A ground-state bootstrap for a spin-½ chain with XXZ, ZXX and X terms

Each site n ∈ ℤ has a spin ½, with Pauli matrices Xₙ, Yₙ, Zₙ, and

H = Σₙ [XₙXₙ₊₁Zₙ₊₂ + ZₙXₙ₊₁Xₙ₊₂ − 0.5 Xₙ].

Without a trial state, bound ⟨ZₙXₙ₊₁Xₙ₊₂⟩ and the energy per site, e, in every translation-invariant ground state.

Bounds are rounded outwards (lower ones down, upper ones up). Widths and percentages come from the printed bounds.

A ground state is stationary and no local operator A can lower its energy, so ⟨[H, A]⟩ = 0 and ⟨A†[H, A]⟩ ≥ 0. Here

[H, Xₙ] = 2i(Xₙ₋₂Xₙ₋₁Yₙ + YₙXₙ₊₁Xₙ₊₂),
[H, Yₙ] = 2i(−0.5Zₙ − Xₙ₋₂Xₙ₋₁Xₙ + Zₙ₋₂Xₙ₋₁Zₙ + Xₙ₋₁ZₙZₙ₊₁ + Zₙ₋₁ZₙXₙ₊₁ − XₙXₙ₊₁Xₙ₊₂ + ZₙXₙ₊₁Zₙ₊₂),
[H, Zₙ] = 2i(0.5Yₙ − Zₙ₋₂Xₙ₋₁Yₙ − Xₙ₋₁YₙZₙ₊₁ − Zₙ₋₁YₙXₙ₊₁ − YₙXₙ₊₁Zₙ₊₂).

A semidefinite program over locally translation-invariant density matrices on four spins gives only ⟨ZₙXₙ₊₁Xₙ₊₂⟩ ≤ 0.708. Each line adds one equation, or the real part of one inequality, rescaled and with its strings translated to the origin. It was picked for its gain and brevity, from up to 12 violated ones tried at that step. Its value at the previous optimum and the program's new bound follow. Any last steps that gained almost nothing are left out.
- A = Z₁X₂: ⟨X₁ − 2X₁X₂Z₃ − 6Z₁X₂X₃⟩ ≥ 0 (was −4.24), and now ⟨ZₙXₙ₊₁Xₙ₊₂⟩ ≤ 0.297.
- A = Y₁Y₂ + 2iZ₁Y₂: ⟨5X₁ − 2X₁X₂ + 4Z₁X₂ − 6X₁X₂Z₃ − 14Z₁X₂X₃ + 4X₁X₂X₃Z₄ + 4X₁Z₂X₃X₄⟩ ≥ 2 (was 0.57), and now ⟨ZₙXₙ₊₁Xₙ₊₂⟩ ≤ 0.289.
- A = 3Z₁X₂ − iZ₁Y₂: ⟨11X₁ − 12X₁X₂ + 6X₁Z₂ − 20X₁X₂Z₃ − 60Z₁X₂X₃ − 12Z₁X₂X₃Z₄⟩ ≥ 0 (was −3.35), and now ⟨ZₙXₙ₊₁Xₙ₊₂⟩ ≤ 0.286.

Starting afresh from e ≤ 1.585:
- A = Y₁ + iZ₁: ⟨X₁ + 2X₁Z₂ + 2Z₁X₂ + 2X₁Z₃ + 2Z₁X₃ − 5X₁X₂Z₃ − 5Z₁X₂X₃⟩ ≥ 1 (was −10.13), and now e ≤ 0.565.
- A = Y₁ − iZ₁: ⟨X₁ − 2X₁Z₂ − 2Z₁X₂ − 2X₁Z₃ − 2Z₁X₃ − 5X₁X₂Z₃ − 5Z₁X₂X₃⟩ ≥ −1 (was −8.18), and now e ≤ 0.288.
- A = 2X₂ − 2iY₂ − X₁X₂: ⟨3X₁ − 8X₁X₂ + 2X₁Z₃ − 9X₁X₂Z₃ + 2Y₁Y₂X₃ − 9Z₁X₂X₃ + 2X₁X₃X₄ + 2X₁Z₂X₃X₄⟩ ≥ 0 (was −10.18), and now e ≤ 0.167.
No short condition was found that clearly improves ⟨ZₙXₙ₊₁Xₙ₊₂⟩ ≥ −0.708.

The state may be averaged over complex conjugation and over the Pauli strings that commute with H, which settles many equations. With the remaining ones that fit the window (for single strings A within it), and the inequalities of all A on k adjacent spins, the bounds are as follows. Widths are those of e, relative to the estimate |e| ≈ 1.3515 from the trial state below.

spins | k | equations | ⟨ZₙXₙ₊₁Xₙ₊₂⟩ | e | width / |e| | time
3 | 1 | 1 | −1 to 0.868 | −2.062 to 0.134 | 162% | 0.06 s
4 | 2 | 5 | −0.708 to 0.255 | −1.585 to −0.159 | 106% | 0.1 s
5 | 3 | 22 | −0.573 to −0.170 | −1.3888 to −0.538 | 63% | 1 s
6 | 3 | 94 | −0.571 to −0.198 | −1.377 to −0.552 | 61% | 24 s

A matrix-product state of bond dimension 32 has ⟨ZₙXₙ₊₁Xₙ₊₂⟩ = −0.4851 and proves e ≤ −1.3515. On five spins:

conditions | ⟨ZₙXₙ₊₁Xₙ₊₂⟩
equations only | −0.573 to 0.573
equations, k = 1 | −0.573 to 0.514
equations, k = 2 | −0.573 to 0.217
equations, k = 3 | −0.573 to −0.170
e ≤ −1.3515 only | −0.557 to −0.467
equations, k = 3, e ≤ −1.3515 | −0.544 to −0.473

The interval from commutators, of width 0.403, is 4.5 times wider than the one from the trial energy, of width 0.090. On five spins positivity alone gives e ≥ −1.3926, and commutators raise that to −1.3888, closing about 9% of its gap to −1.3515. Without a trial state, the best bounds are −0.571 ≤ ⟨ZₙXₙ₊₁Xₙ₊₂⟩ ≤ −0.198 and −1.377 ≤ e ≤ −0.552. They come from the first table's row for six spins. The programs' certificates are not printed.